The ground-state spin of Cr₉ as a 9-site fragment of the face-centred cubic lattice

All 9 sites are Cr³⁺ (s = 3/2). H = Σ J Sᵢ·Sⱼ over 16 bonds (model values, cm⁻¹):
J = 16 on 5–9, 6–9, 7–9, 8–9
J = 4 on 1–5, 1–6, 2–5, 2–7, 3–6, 3–8, 4–7, 4–8, 5–6, 5–7, 6–8, 7–8
Without diagonalizing, which total spin from 1/2 to 27/2 has the least energy E(S)? M is the total Sᶻ.

Bounds are rounded outwards (lower ones down, upper ones up). Differences and the percentage come from the printed bounds.

Lieb–Mattis fails on the loop 1–5–6–1, with its 3 antiferromagnetic bonds. A best collinear state turns 5, 6, 7, 8 down and frustrates 5–6, 5–7, 6–8, 7–8, for an energy −252 + 2×36 = −180 and |M| = 3/2.

S(A) sums the spins on the sites A, and a ⊗ b → c gives the sizes of two spins and of their sum. In a coupled state Sᵢ acts as gᵢS(A) (projection theorem), with g = 1 at first. Joining A to B adds the energy K times the product S(A)·S(B), where K = Σ J gᵢgⱼ over the bonds between them:
  Align S(1,2,3,4) to 6: g = 1/4.
  Align S(5,6,7,8) to 6: g = 1/4, inner bonds 4×4×2.25 = 36.
  S(5,6,7,8) with S₉, 6 ⊗ 3/2 → 9/2: product (24.75 − 42 − 3.75)/2 = −10.5, K = 4×16×(1/4) = 16, energy −168; g scales by (42 − 10.5)/24.75 = 14/11 and −3/11.
  S(1,2,3,4) with S(5…9), 6 ⊗ 9/2 → 3/2: product (3.75 − 42 − 24.75)/2 = −31.5, K = 8×4×(1/4)×(7/22) = 28/11, energy −882/11.
So min E ≤ 36 − 168 − 882/11 = −2334/11, with S = 3/2. A matrix-product state certifies E(3/2) ≤ −216.9. Any sector with a lower bound above that is out.

Split H − 24M into solvable pieces, whose minima add up to a lower bound. M′ is a piece's own M:
  4 S₅·S(1,2) − 12M′ is least at 3/2 ⊗ 3 → 5/2: 4×(−3.5) − 12×(5/2) = −44; likewise S₆·S(1,3), S₇·S(2,4) and S₈·S(3,4)
  8 S₉·S(5,6,7,8) is least at 3/2 ⊗ 6 → 9/2: 8×(−10.5) = −84
  2 S(5,6,9)² − 6M′ is least at spin 1/2: 2×0.75 − 6×(1/2) = −1.5; likewise S(5,7,9)², S(6,8,9)² and S(7,8,9)²
Bonds in several pieces get their full J: 8 + 2×4 = 16 on 5–9 (and bonds equivalent by symmetry). The pieces' fields total 2×12 = 24 on 1, 2, 3, 4; 12 + 2×6 = 24 on 5, 6, 7, 8; 4×6 = 24 on 9. Subtract the squares' s(s+1) terms, 90. The sum is −4×44 − 84 − 4×1.5 − 90 = −356, so at M = S, E(S) ≥ −356 + 24S. That reaches −216.9 at S ≈ 5.80, and excludes S ≥ 13/2.

A moment bound minimizes ⟨H⟩ requiring only ⟨O†O⟩ ≥ 0 for spin polynomials O of a given degree (at degree 3, scalars and vectors on connected sites), and that S² acts as S(S+1) in the moments used. Optimality adds two facts about a sector's lowest state: ⟨[H, Sᵢ·Sⱼ×Sₖ]⟩ = 0, and ⟨[O, [H, O]]⟩ ≥ 0 for O = Σ c Sᵢ·Sⱼ. Certified bounds on E(S) (costs are for S = 3/2), with a dash where one wasn't run:
S | multiplets | degree 1 (8 moments, <0.1 s) ≥ | degree 2 (113, <0.1 s) ≥ | + optimality (113, 0.2 s) ≥ | + degree 3 (638, 1 s) ≥ | trial ≤
1/2 | 2400 | −286.27 | −208.76 | −208.56 | −207.62 | −207.25
3/2 | 4269 | −300.01 | −217.52 | −217.36 | −216.93 | −216.90
5/2 | 5256 | −293.67 | −211.29 | −211.11 | −210.40 | −210.32
7/2 | 5300 | −284.78 | −202.34 | – | – | –
9/2 | 4600 | −273.31 | −190.75 | – | – | –
11/2 | 3501 | −259.24 | −176.54 | – | – | –
The spins not listed are already excluded.

Degree 1 removes none; degree 2 removes S = 1/2 and 5/2 to 11/2. E(3/2) is enclosed to 0.03 cm⁻¹ (0.014% of 216.9). So the ground state has S = 3/2, as the collinear state suggests. The lowest level of another spin lies between −210.4 + 216.9 = 6.5 and −210.32 + 216.93 = 6.61 cm⁻¹ higher.

Uncertified mean ⟨Sᶻᵢ⟩ at M = S = 3/2 in the last relaxation (trial state in brackets): 1.03 (1.03) on {1,2,3,4}, −0.85 (−0.85) on {5,6,7,8}, 0.79 (0.79) on {9}. Over all sites they add up to M, apart from rounding.